Bounds from concavity in the extended Hubbard model on the square-octagon lattice at n = 1

Spin-½ electrons move on an infinite two-dimensional lattice with sites A, B, C and D in each cell. Each cell's bonds, with the far end's cell offset in brackets, are of two types:
  α (in squares): A–B, A–D, B–C, C–D
  β (between squares): A–C(1,0), B–D(0,1)
Each site has three bonds.

  H = Σ_bonds [−t T_ij + V q_i q_j] + Σ_sites (U/2) q_i²,

with T_ij = Σ_σ (c†_iσ c_jσ + h.c.) and q_i = n_i − 1. Here t = 1, V = 3 and U = 3. There is n = 1 electron per site, and e is the ground-state energy per site. What do energy bounds at other values of V prove about w = ⟨∂H/∂V⟩ per site, in any ground state at V = 3?

Bounds on e and w are rounded outwards (lower ones down, upper ones up). Gaps come from the printed numbers.

Here w = ⟨q_i q_j on α bonds⟩ + 0.5⟨q_i q_j on β bonds⟩, averaged over equivalent terms. The ground state at V = 3 is a trial state at any other V, so e(V) ≤ e(3) + (V − 3)w. A lower bound at a larger V therefore limits w from below, and one at a smaller V from above.

Lower bounds come from Anderson's argument. In a symmetry-averaged state equivalent terms have equal means, so one cell of H has the same mean as any cluster operator h with the same total coefficient for each type of term. That mean is at least the lowest level of h over all particle numbers. All sites are equivalent. The coefficients are optimized on the sites A00 B00 C00 D01, and then on A01 B10 A11 B11 C11 D11 D12 C21, in 2 s a point. Sites are named by position, so B10 is site B of cell (1,0). Upper bounds are from mean-field states or strips in matrix-product states of bond dimension up to 64. The gap between the two is given relative to the energy that the upper bound gains over uncorrelated sites, filled at random so as to minimize just the on-site terms. These have energy 0.

At V = 3, with sites numbered from 1 as listed, the coefficients on four sites round to
  h = −4(T_12 + T_23)/2 − 2 T_24 + 9.97(q_1² + q_3²)/2 − 8.96 q_2² + 4.99 q_4² + 12(q_1 q_2 + q_2 q_3)/2 + 6 q_2 q_4.
With 0, 1, 2, … electrons the lowest levels are about 24.00, 10.39, −13.106, −12.59, −13.108, −12.59, −13.106, 10.39, 24.00. The proved minimum gives e ≥ −13.1079/4 ≥ −3.2770. A separate certificate, not shown, has less rounded coefficients, and its own minimum over all particle numbers gives −3.2765.

At V = 6, the coefficients on four sites round to
  h = −4(T_12 + T_23)/2 − 2 T_24 + 23.105(q_1² + q_3²)/2 − 28.658 q_2² + 11.553 q_4² + 24(q_1 q_2 + q_2 q_3)/2 + 12 q_2 q_4.
The levels are about 42.00, 17.74, −30.455, −30.19, −30.455, −30.19, −30.455, 17.74, 42.00. The proved minimum gives e ≥ −30.4549/4 ≥ −7.6138.

The table's other lower bounds, including all those on 8 sites, come from separate certificates that are not shown. Unless stated otherwise, what follows uses the better lower bound in each row.
V | lower bound, 4 sites | lower bound, 8 sites | upper bound | gap
0 | −1.1375 | −0.9965 | – | –
0.75 | −1.2770 | −1.1264 | – | –
1.5 | −1.5911 | −1.4210 | −1.3275 | 7.0%
2.25 | −2.3077 | −2.2367 | – | –
3 | −3.2765 | −3.2493 | −3.2443 | 0.15%
4.5 | −5.4106 | −5.4037 | – | –
6 | −7.6138 | −7.6111 | −7.6105 | 0.0079%
9 | −12.0722 | −12.0715 | – | –
12 | −16.5530 | −16.5527 | – | –

The chords from V = 3 are:
  to 0: w ≤ (−3.2443 + 0.9965)/3 ≤ −0.749
  to 0.75: w ≤ (−3.2443 + 1.1264)/2.25 ≤ −0.941
  to 1.5: w ≤ (−3.2443 + 1.4210)/1.5 ≤ −1.215
  to 2.25: w ≤ (−3.2443 + 2.2367)/0.75 ≤ −1.343
  to 4.5: w ≥ (−5.4037 + 3.2443)/1.5 ≥ −1.440
  to 6: w ≥ (−7.6111 + 3.2443)/3 ≥ −1.456
  to 9: w ≥ (−12.0715 + 3.2443)/6 ≥ −1.472
  to 12: w ≥ (−16.5527 + 3.2443)/9 ≥ −1.479
So −1.440 ≤ w ≤ −1.343, from V = 4.5 and 2.25. The trial state has −1.403 (uncertified). With four sites the range is −1.445 to −1.248.

At V = 1.5 the best chords go to 2.25 and 0.75: w ≥ (−2.2367 + 1.3275)/0.75 ≥ −1.213 and w ≤ (−1.3275 + 1.1264)/0.75 ≤ −0.268, against −1.016 in the trial state.
At V = 6 the best chords go to 9 and 4.5: w ≥ (−12.0715 + 7.6105)/3 ≥ −1.487 and w ≤ (−7.6105 + 5.4037)/1.5 ≤ −1.471, against −1.480 in the trial state.
Thus w falls by at least 0.258 from V = 1.5 to 6. Concavity also fills in the table: e(3.75) is at least the average of −3.2493 and −5.4037, so at least −4.3265, and at most −3.2443 + 0.75 × (−1.343) ≤ −4.2515.